The order of the low levels of C₃¹⁶⁺ (isosceles triangle with apex angle 90°, R = 0.3 bohr)

Two electrons move in the continuum around fixed nuclei: C(1) and C(3) are each a distance R from C(2), at an angle of 90°, where R = 0.3. In atomic units Ĥ = h₁ + h₂ + 1/r₁₂, with h = −∇²/2 − 6/r_C(1) − 6/r_C(2) − 6/r_C(3). Energies omit the nuclear repulsion, 2·36/0.3 + 36/0.4243 ≈ 324.85. The point group is C2v, with C(1) at (0, 0.21, −0.07), C(2) at (0, 0, 0.14) and C(3) at (0, −0.21, −0.07). Levels are numbered 1¹A₁, 2¹A₁, … in each sector. How much of their order can be proved?

Bounds are rounded outwards (lower ones down, upper ones up). Gaps come from the printed numbers.

The states of h below −8.3 are counted by the eigenvalues above 1 of its Birman–Schwinger kernel. Expanding that in 1950 Sturmians, with a bound on the rest, shows that eigenvalue number 30 is at most 0.961, so there are only 29: 12×a₁ + 7×b₂ + 7×b₁ + 3×a₂. Gaussian orbitals |i⟩ approximate those, and 4×a₁ + 2×b₂ + a₂ + 2×b₁ more allow for correlation. Bounds on their residuals prove h ≥ Σ eᵢ|i⟩⟨i| − 8.3(1 − P), where P projects on all 38. These are the main ones used below, with their radius about the centre of charge, their mean inverse distance from each kind of centre (which shows where they sit) and their e:

orbital | √⟨r²⟩ | ⟨1/r_C(1)⟩ | ⟨1/r_C(2)⟩ | e
1a₁ | 0.240 | 4.30 | 5.75 | −61.783
1b₂ | 0.330 | 4.82 | 3.17 | −42.802
2a₁ | 0.350 | 3.38 | 4.72 | −36.459
1b₁ | 0.426 | 2.58 | 2.85 | −29.304
3a₁ | 0.59 | 2.10 | 2.52 | −24.031
4a₁ | 0.58 | 2.46 | 2.05 | −20.204
2b₂ | 0.61 | 2.12 | 2.15 | −19.104
1a₂ | 0.64 | 1.94 | 1.83 | −17.705
3b₂ | 0.77 | 1.86 | 1.60 | −17.434

Without repulsion a configuration has its bare energy, the sum of its e. A state with an electron outside P is only known to lie above −61.783 − 8.3 = −70.083, a ceiling on every bound from these orbitals. Bazley's projection restores part of the repulsion: by Cauchy–Schwarz, 1/r₁₂ is at least the operator that is (Q r₁₂ Q)⁻¹ on a set Q of configurations and 0 elsewhere, so that replacement lowers every level. Here Q holds all 1444 products, and the true Ĥ in the same space gives upper bounds (31 s). Each gap is relative to the level's distance below the one-electron ion at −61.759.

level | leading configuration (uncertified) | its bare energy | lower | upper | gap
1¹A₁ | (1a₁)² over 99% | −61.783 − 61.783 = −123.566 | −119.692 | −119.394 | 0.52%
1³B₂ | 1a₁ 1b₂ over 99% | −61.783 − 42.802 = −104.585 | −102.059 | −101.978 | 0.20%
1¹B₂ | 1a₁ 1b₂ over 99% | −61.783 − 42.802 = −104.585 | −100.808 | −100.441 | 0.95%
1³A₁ | 1a₁ 2a₁ over 99% | −61.783 − 36.459 = −98.242 | −95.671 | −95.577 | 0.28%
2¹A₁ | 1a₁ 2a₁ 99% | −61.783 − 36.459 = −98.242 | −94.664 | −94.324 | 1.0%
1³B₁ | 1a₁ 1b₁ over 99% | −61.783 − 29.304 = −91.087 | −88.743 | −88.672 | 0.26%
1¹B₁ | 1a₁ 1b₁ over 99% | −61.783 − 29.304 = −91.087 | −88.285 | −88.095 | 0.72%
2³A₁ | 1a₁ 3a₁ over 99% | −61.783 − 24.031 = −85.814 | −83.913 | −83.857 | 0.25%
3¹A₁ | 1a₁ 3a₁ 98% | −61.783 − 24.031 = −85.814 | −83.625 | −83.459 | 0.76%
4¹A₁ | (1b₂)² 93% | −42.802 − 42.802 = −85.604 | −82.573 | −82.305 | 1.3%
3³A₁ | 1a₁ 4a₁ over 99% | −61.783 − 20.204 = −81.987 | −80.078 | −79.969 | 0.60%
5¹A₁ | 1a₁ 4a₁ 94% | −61.783 − 20.204 = −81.987 | −79.898 | −79.656 | 1.4%
2³B₂ | 1a₁ 2b₂ 99% | −61.783 − 19.104 = −80.887 | −79.042 | −78.945 | 0.56%
2¹B₂ | 1a₁ 2b₂ 95% | −61.783 − 19.104 = −80.887 | −79.022 | −78.904 | 0.69%
1³A₂ | 1a₁ 1a₂ over 99% | −61.783 − 17.705 = −79.488 | −77.760 | −77.668 | 0.58%
1¹A₂ | 1a₁ 1a₂ 99% | −61.783 − 17.705 = −79.488 | −77.723 | −77.606 | 0.74%
3³B₂ | 1a₁ 3b₂ 99% | −61.783 − 17.434 = −79.217 | −77.706 | −77.646 | 0.38%
3¹B₂ | 1a₁ 3b₂ 98% | −61.783 − 17.434 = −79.217 | −77.600 | −77.487 | 0.72%

The same calculation puts every other level at −76.922 or above, so exactly 10·1 + 8·3 = 34 states lie lower, counting each level's spin and spatial degeneracy. The proved order is 1¹A₁ < 1³B₂ < 1¹B₂ < 1³A₁ < 2¹A₁ < 1³B₁ < 1¹B₁ < 2³A₁ < 3¹A₁ < 4¹A₁ < 3³A₁ < 5¹A₁ < {2³B₂, 2¹B₂} < {1³A₂, 1¹A₂, 3³B₂} < 3¹B₂, with overlapping enclosures in braces.

Separate Temple–Lehmann bounds with correlated Gaussians narrow 1¹A₁ to [−119.4036624, −119.4035899], 1³B₂ to [−101.982191, −101.982066] and 1¹B₂ to [−100.455715, −100.455538].

Where one configuration makes up at least half of both a triplet and a singlet of the same symmetry, the best of these enclosures test Hund's rule. The means are those of the pure configuration in each spin:

configuration | levels | ⟨r₁₂⟩ | ⟨1/r₁₂⟩ | singlet − triplet | lower level
1a₁ 1b₂ | 1³B₂, 1¹B₂ | 0.441, 0.315 | 2.59, 4.21 | [1.526351, 1.526653] | triplet
1a₁ 2a₁ | 1³A₁, 2¹A₁ | 0.436, 0.342 | 2.65, 4.00 | [0.913, 1.347] | triplet
1a₁ 1b₁ | 1³B₁, 1¹B₁ | 0.482, 0.423 | 2.42, 3.05 | [0.387, 0.648] | triplet
1a₁ 3a₁ | 2³A₁, 3¹A₁ | 0.595, 0.578 | 1.96, 2.42 | [0.232, 0.454] | triplet
1a₁ 4a₁ | 3³A₁, 5¹A₁ | 0.589, 0.583 | 2.02, 2.23 | [0.071, 0.422] | triplet
1a₁ 2b₂ | 2³B₂, 2¹B₂ | 0.607, 0.601 | 1.96, 2.12 | [−0.077, 0.138] | undecided
1a₁ 1a₂ | 1³A₂, 1¹A₂ | 0.643, 0.639 | 1.83, 1.93 | [−0.055, 0.154] | undecided
1a₁ 3b₂ | 3³B₂, 3¹B₂ | 0.766, 0.761 | 1.56, 1.74 | [0.046, 0.219] | triplet